Delsarte–Yudin and Cohn–Woo three-point bounds for 19 particles on the sphere S² with the Gaussian core exp(−6r²)

N = 19 classical particles lie on the unit sphere in ℝ³, and r is the chord between two. The energy E sums exp(−6r²) over all 171 pairs, and E₀ is its minimum.

Bounds are rounded outwards (lower ones down, upper ones up). The percentages that pairs and triples leave or close come from the printed bounds, and shares of the slack are rounded so that they add up.

With t = x·y = 1 − r²/2, a pair has f(t) = exp(12t − 12). The zonal polynomials of S² are P₁ = t, P₂ = (3t² − 1)/2, P₃ = (5t³ − 3t)/2, P₄ = (35t⁴ − 30t² + 3)/8, P₅ = (63t⁵ − 70t³ + 15t)/8, P₆ = (231t⁶ − 315t⁴ + 105t² − 5)/16, P₇ = (429t⁷ − 693t⁵ + 315t³ − 35t)/16, … By the addition theorem, each structure factor S_k = 1 + (2/19) Σ_pairs P_k(t) is a sum of squares. For h = Σ c_k P_k,
E = 180.5 c₀ − 9.5 h(1) + Σ_pairs (f − h) + 9.5 Σ_(k≥1) c_k S_k,
so E₀ ≥ 180.5 c₀ − 9.5 h(1) if h ≤ f and c₁, c₂, … ≥ 0.

Where should h touch f? The uniform moments are ⟨t^j⟩ = 0, 1/3, 0, 1/5, 0, 1/7, 0, … If S₁ to S_m vanished, a particle's 18 partners would have Σ t^j = 19⟨t^j⟩ − 1 = −1, 16/3, −1, 14/5, −1, 12/7, −1, … up to j = m. Rule m, the Gauss or Radau quadrature for these sums, puts w partners at each root t of a polynomial. As f's derivatives are nonnegative, its Hermite interpolant there is an h ≤ f. Each has c_k ≥ 0, and proves E₀ ≥ 9.5 Σ w f. The last column is the rule's own 1 + Σ w P_(m+1)(t), which no real configuration can make negative. All entries are calculated from the unrounded t and w.
m | polynomial | t (w) | f(t) | lower bound | S_(m+1)
1 | 18t + 1 | −1/18 (18) | 3.155×10⁻⁶ | 0.0005 | −7.9
2 | (t + 1)(51t − 13) | −1 (4.45), 0.255 (13.55) | 3.775×10⁻¹¹, 0.0001309 | 0.016 | −8.1
3 | 45t² + 6t − 13 | −0.608 (8.82), 0.475 (9.18) | 4.154×10⁻⁹, 0.001835 | 0.160 | −4.9
4 | (t + 1)(65t² − 14t − 13) | −1 (1.92), −0.352 (8.92), 0.568 (7.16) | 3.775×10⁻¹¹, 8.962×10⁻⁸, 0.005585 | 0.379 | −4.3
5 | 50t³ + 15t² − 24t − 3 | −0.804 (4.6), −0.120 (7.62), 0.624 (5.79) | 3.960×10⁻¹⁰, 1.462×10⁻⁶, 0.01094 | 0.601 | −1.9
6 | (t + 1)(245t³ + 15t² − 105t − 3) | −1 (0.89), −0.672 (4.98), −0.029 (6.77), 0.639 (5.36) | 3.775×10⁻¹¹, 1.935×10⁻⁹, 4.364×10⁻⁶, 0.01317 | 0.6713 | 0.95
At m = 7, 105t⁴ + 140t³ − 30t² − 60t − 3 has a root outside (−1, 1). Rule 6 has S₈ = 6.8, S₉ = −0.86, S₁₀ = −0.66, S₁₁ = 0.30, S₁₂ = 1.0. Imposing S_k ≥ 0 up to k = 22 gives 0.6850.

For an explicit h of degree 6, round the nodes to −1, −0.65, −0.65, −0.05, −0.05, 0.65, 0.65 (doubled where h is tangent). Calculated unrounded and shown to 6 decimals (or to one digit where that would give 0), f's divided differences are
order 0: 4×10⁻¹¹, 3×10⁻⁹, 3×10⁻⁹, 0.000003, 0.000003, 0.014996, 0.014996
order 1: 7×10⁻⁹, 3×10⁻⁸, 0.000006, 0.00004, 0.021417, 0.179947
order 2: 7×10⁻⁸, 0.000009, 0.000058, 0.030539, 0.226471
order 3: 0.00001, 0.000081, 0.023446, 0.279903
order 4: 0.000075, 0.017973, 0.197274
order 5: 0.010847, 0.137924
order 6: 0.077016
h = 4×10⁻¹¹ + (7×10⁻⁹)(t + 1) + (7×10⁻⁸)(t + 1)(t + 0.65) + 0.00001(t + 1)(t + 0.65)² + 0.000075(t + 1)(t + 0.65)²(t + 0.05) + 0.010847(t + 1)(t + 0.65)²(t + 0.05)² + 0.077016(t + 1)(t + 0.65)²(t + 0.05)²(t − 0.65)
= −0.000036 − 0.001689t − 0.019801t² − 0.030227t³ + 0.05653t⁴ + 0.145626t⁵ + 0.077016t⁶
= 0.015672 + 0.042586 P₁ + 0.055776 P₂ + 0.052632 P₃ + 0.036926 P₄ + 0.018492 P₅ + 0.005334 P₆.
Here f − h = (t + 1)(t + 0.65)²(t + 0.05)²(t − 0.65)² f⁽⁷⁾(ξ)/5040 ≥ 0, h(1) = 0.22742 and E₀ ≥ 0.668.

Could real particles follow rule 6? Call its shells A, B, C, D. The polynomials ℓ_a = Σ ℓ_ak P_k that are 1 on shell a and 0 on the others are −0.0156 − 0.3281 P₁ − 0.0781 P₂ − 0.7656 P₃, 0.403 − 0.1045 P₁ + 0.9377 P₂ + 1.4453 P₃, 0.2043 − 0.4869 P₁ − 1.6495 P₂ − 0.9584 P₃, 0.4083 + 0.9195 P₁ + 0.7899 P₂ + 0.2787 P₃. Sums of their products would be uniform averages, so a pair in shell c, at t, would carry 19 Σ ℓ_ak ℓ_bk P_k(t)/n_k − ℓ_a(1)δ_bc − ℓ_b(1)δ_ac triangles with the other sides a and b, where n_k = 1, 3, 5, 7 counts harmonics. The table uses the unrounded t and ℓ, and takes each triangle on one of its sides.
ab on c | Gram determinant | count
AA on A | −4 | 0.13
AB on A | −2.795 | −0.293
AC on A | −1.058 | 0.316
AD on A | −0.13 | −0.262
BB on A | −1.806 | 0.689
BC on A | −0.491 | −0.876
BD on A | −0.001 | 5.457
CC on A | −0.003 | 7.138
CD on A | −0.373 | 0.194
DD on A | −1.634 | −0.027
BB on B | −0.961 | −0.317
BC on B | 0.07 | 2.259
BD on B | 0.266 | 1.911
CC on B | 0.546 | 2.239
CD on B | 0.164 | 2.432
DD on B | −0.818 | 0.042
CC on C | 0.998 | 1.48
CD on C | 0.591 | 1.708
DD on C | 0.159 | 1.841
DD on D | 0.297 | 2.001
The count is negative for AB on A, AD on A, BC on A, DD on A and BB on B. The count is positive, although a negative determinant forbids the triangle, for AA on A, AC on A, BB on A, BD on A, CC on A, CD on A and DD on B.

For three distinct particles x, y, z let u = x·y, v = x·z, p = y·z − uv and q = (1 − u²)(1 − v²). The zonal polynomials of the azimuths about x become Q₀ = 1, Q₁ = p, Q₂ = 2p² − q, Q₃ = 4p³ − 3pq, Q₄ = 8p⁴ − 8p²q + q², Q₅ = 16p⁵ − 20p³q + 5pq², … Averaged over triples, M_k[i, j] = 17⟨u^i v^j Q_k⟩ + ⟨u^(i+j) (1 − u²)^k⟩ is positive semidefinite, by the same addition theorem, and the Gram determinant requires q ≥ p². A semidefinite program adds this up to total degree D, and interval arithmetic verifies its bound.
D | moments | nearest shells t (w) with w > 0.06, uncertified | lower bound | seconds
12 | 101 | …, −0.87 (0.7), −0.67 (4.2), −0.16 (3.2), 0.06 (4), 0.64 (5.2) | 0.6852 | 1.7
14 | 146 | …, −0.17 (2.4), 0.03 (4.4), 0.39 (0.2), 0.64 (4.8), 0.69 (0.4) | 0.6997 | 3.1
16 | 203 | …, −0.47 (0.8), −0.13 (3.6), 0.09 (3.2), 0.5 (0.5), 0.65 (4.8) | 0.7138 | 8.4

The best of 1000 numerical descents has, numerically, the point group C2, 10 kinds of site and the Delaunay coordinations 5 (×12), 6 (×7), with t from −1 to 0.703. Its verified energy gives 0.7138 ≤ E₀ ≤ 0.7605. Pairs alone leave 9.9% of the upper bound. Triples close 0.3% of that at D = 12, 19.5% at D = 14 and 38.1% at D = 16, leaving 6.1%.

At D = 16 the gain over pairs (uncertified) falls to 92% without M₀, 26% without M₁, 51% without M₂, 41% without M₃, 74% without M₄ and 70% without M₅. It stays above 95% without q ≥ p². These tests don't cover the other constraints. S₁ to S₁₀ are 0.00020, 0.0047, 0.00061, 0.0039, 0.0010, 0.095, 1.6, 4.7, 0.42, 0 in the relaxed optimum (where 0 means under 10⁻⁴) and 1.1×10⁻⁶, 0.0081, 0.011, 0.0045, 0.020, 0.31, 1.3, 4.6, 0.40, 0.11 in the trial. On the trial, the certificate's slack comes from penalized triangles (56%), M₂ (10%), M₁ (9%), M₅ (8%) and smaller terms (17%).